When does a Dirac level dive? Critical couplings of a Coulomb field with a conical cap in two dimensions

In the continuum in two dimensions (ħ = c = 1, unit mass), the radial Dirac equations are G′ + κG/r = (1 + E − V)F and F′ − κF/r = (1 − E + V)G. Here V = −ζf, with f = (2 − r) for r < 1 and 1/r beyond. For κ = −1/2, 1/2 and −3/2, bound the ζ at which the lowest level reaches the lower continuum, E = −1. Errors are relative to that ζ.

Bounds are rounded outwards (lower ones down, upper ones up). Errors come from the printed numbers.

At E = −1, eliminating F leaves the form ∫[(G′ + κG/r)²/(ζf) + (2 − ζf)G²] dr, which is positive until the level dives. Completing the square with any y(r) gives ζ ≥ inf L, where L = (2 + y′ − 2κy/r)/((1 + y²)f). Setting the form to zero for a trial G, with averages in G², gives ζ ≤ (1 + √(1 + PK))/P, with P = ⟨f⟩ and K = ⟨(G′/G + κ/r)²/f⟩. From a simple start, and with coefficients from convex optimization, each step adds the term that does best and can be rounded and proved in interval arithmetic, with near ties going to the shorter formula. A few of the others, picked by rank, are compared with it, using unrounded and uncertified optima. The tables give L at a few radii, the lower bound's error, and the time to round and prove it. Errors are measured from the middle of a validated node count's interval.

Take κ = −1/2.
1. With y = 0.4, L = (2 + 0.4/r)/(1.16f) ≥ 1.6, tightest at r ≈ 0.46.
2. Adding r/√(4 + r²) removes 92% of the error. That gain would be 97% as large with e^(−0.5r) and 43% with ln(1 + 20r). With y = 0.02 + 1.73r/√(4 + r²), y′ + y/r = 0.02/r + 1.73(8 + r²)/(4 + r²)^(3/2) and L ≥ 2.035, tightest at r ≈ 0.14 and 0.72.
3. Adding r/√(1 + r²) removes 45% of the error. That gain would be 94% as large with r/(1 + r²) and 15% with r/(0.01 + r²). With y = 0.04 + 2.5r/√(4 + r²) − 0.43r/√(1 + r²), y′ + y/r = 0.04/r + 2.5(8 + r²)/(4 + r²)^(3/2) − 0.43(2 + r²)/(1 + r²)^(3/2) and L ≥ 2.052, tightest at r ≈ 0.21 and 0.80.
4. Adding r e^(−0.5r) removes 58% of the error. That gain would be 81% as large with e^(−r) and 46% with r/(0.04 + r²). The constant drops out. With y = 2.41r/√(4 + r²) − 1.5r/√(1 + r²) + 1.371r e^(−0.5r), y′ + y/r = 2.41(8 + r²)/(4 + r²)^(3/2) − 1.5(2 + r²)/(1 + r²)^(3/2) + 0.6855(4 − r)e^(−0.5r) and L ≥ 2.0642, tightest at r ≈ 0.28 and 0.77.
A node count gives 2.07314 < ζ < 2.07315.
step | L(0.06) | L(0.25) | L(0.54) | L(1) | L(2) | error | time
1 | 3.85 | 1.77 | 1.62 | 2.07 | 3.79 | 23% | 10 ms
2 | 2.083 | 2.049 | 2.046 | 2.094 | 2.300 | 1.8% | 70 ms
3 | 2.203 | 2.054 | 2.067 | 2.080 | 2.059 | 1.0% | 0.1 s
4 | 2.0742 | 2.0645 | 2.0678 | 2.0906 | 2.0675 | 0.43% | 0.2 s
G = √r e^(−1.4r) has P ≈ 1.32915 and K = ⟨1.4²/f⟩ ≈ 1.68784, so ζ ≤ 2.108 (1.7%).

Take κ = 1/2.
1. With y = −0.4, L = (2 + 0.4/r)/(1.16f) ≥ 1.6, tightest at r ≈ 0.46.
2. Adding 1/√r removes 91% of the error. That gain would be 96% as large with r/(0.5 + r). With y = 1.6 − 1.503/√r, y′ − y/r = −1.6/r + 2.2545/r^(3/2) and L ≥ 2.6, tightest at r ≈ 0.20 and 0.87.
3. Adding r e^(−2r) removes 56% of the error. That gain would be 97% as large with r/(0.1 + r). With y = 1.74 − 1.44/√r − 1.12r e^(−2r), y′ − y/r = −1.74/r + 2.16/r^(3/2) + 2.24r e^(−2r) and L ≥ 2.654, tightest at r ≈ 0.31, 0.91 and 1.6.
A node count gives 2.6969 < ζ < 2.6970.
step | L(0.07) | L(0.29) | L(0.62) | L(1.1) | L(2) | error | time
1 | 3.45 | 1.70 | 1.65 | 2.24 | 3.79 | 41% | 9 ms
2 | 2.961 | 2.640 | 2.671 | 2.675 | 3.100 | 3.6% | 80 ms
3 | 3.197 | 2.655 | 2.687 | 2.678 | 2.700 | 1.6% | 0.2 s
G = r^(3/2) e^(−2.2r) has P ≈ 1.14463 and K = ⟨(2/r − 2.2)²/f⟩ ≈ 3.00399, so ζ ≤ 2.715 (0.67%). G = r^(7/2) e^(−8.6√r) has P ≈ 1.13923 and K = ⟨(4/r − 4.3/√r)²/f⟩ ≈ 2.94436, so ζ ≤ 2.710 (0.48%).

Take κ = −3/2.
1. With y = 0.6, L = (2 + 1.8/r)/(1.36f) ≥ 2.58, tightest at r ≈ 0.72.
2. Adding r/√(4 + r²) removes 88% of the error. That gain would be 95% as large with e^(−0.5r). With y = 0.004 + 1.84r/√(4 + r²), y′ + 3y/r = 0.012/r + 1.84(16 + 3r²)/(4 + r²)^(3/2) and L ≥ 3.007, tightest at r ≈ 0.82.
3. Adding 1/(2 + r) removes 59% of the error. That gain would be 97% as large with ln(1 + 2r). With y = −3 + 3.99r/√(4 + r²) + 6.19/(2 + r), y′ + 3y/r = −9/r + 3.99(16 + 3r²)/(4 + r²)^(3/2) + 12.38(3 + r)/(r(2 + r)²) and L ≥ 3.042, tightest at r ≈ 0.32, 0.83 and 2.0.
A node count gives 3.06610 < ζ < 3.06611.
step | L(0.2) | L(0.45) | L(0.75) | L(1.2) | L(2) | error | time
1 | 4.49 | 2.85 | 2.59 | 3.09 | 4.26 | 16% | 10 ms
2 | 3.066 | 3.083 | 3.012 | 3.124 | 3.169 | 1.9% | 70 ms
3 | 3.110 | 3.056 | 3.047 | 3.112 | 3.043 | 0.79% | 0.2 s
G = r^(3/2) e^(−2.3r) has P ≈ 1.17469 and K = ⟨2.3²/f⟩ ≈ 5.02554, so ζ ≤ 3.088 (0.71%). G = r² e^(−3.1r) has P ≈ 1.21721 and K = ⟨(0.5/r − 3.1)²/f⟩ ≈ 5.35953, so ζ ≤ 3.0751 (0.29%).

The local and trial bounds alone prove that κ = −1/2 dives before κ = 1/2, and prove that κ = 1/2 dives before κ = −3/2.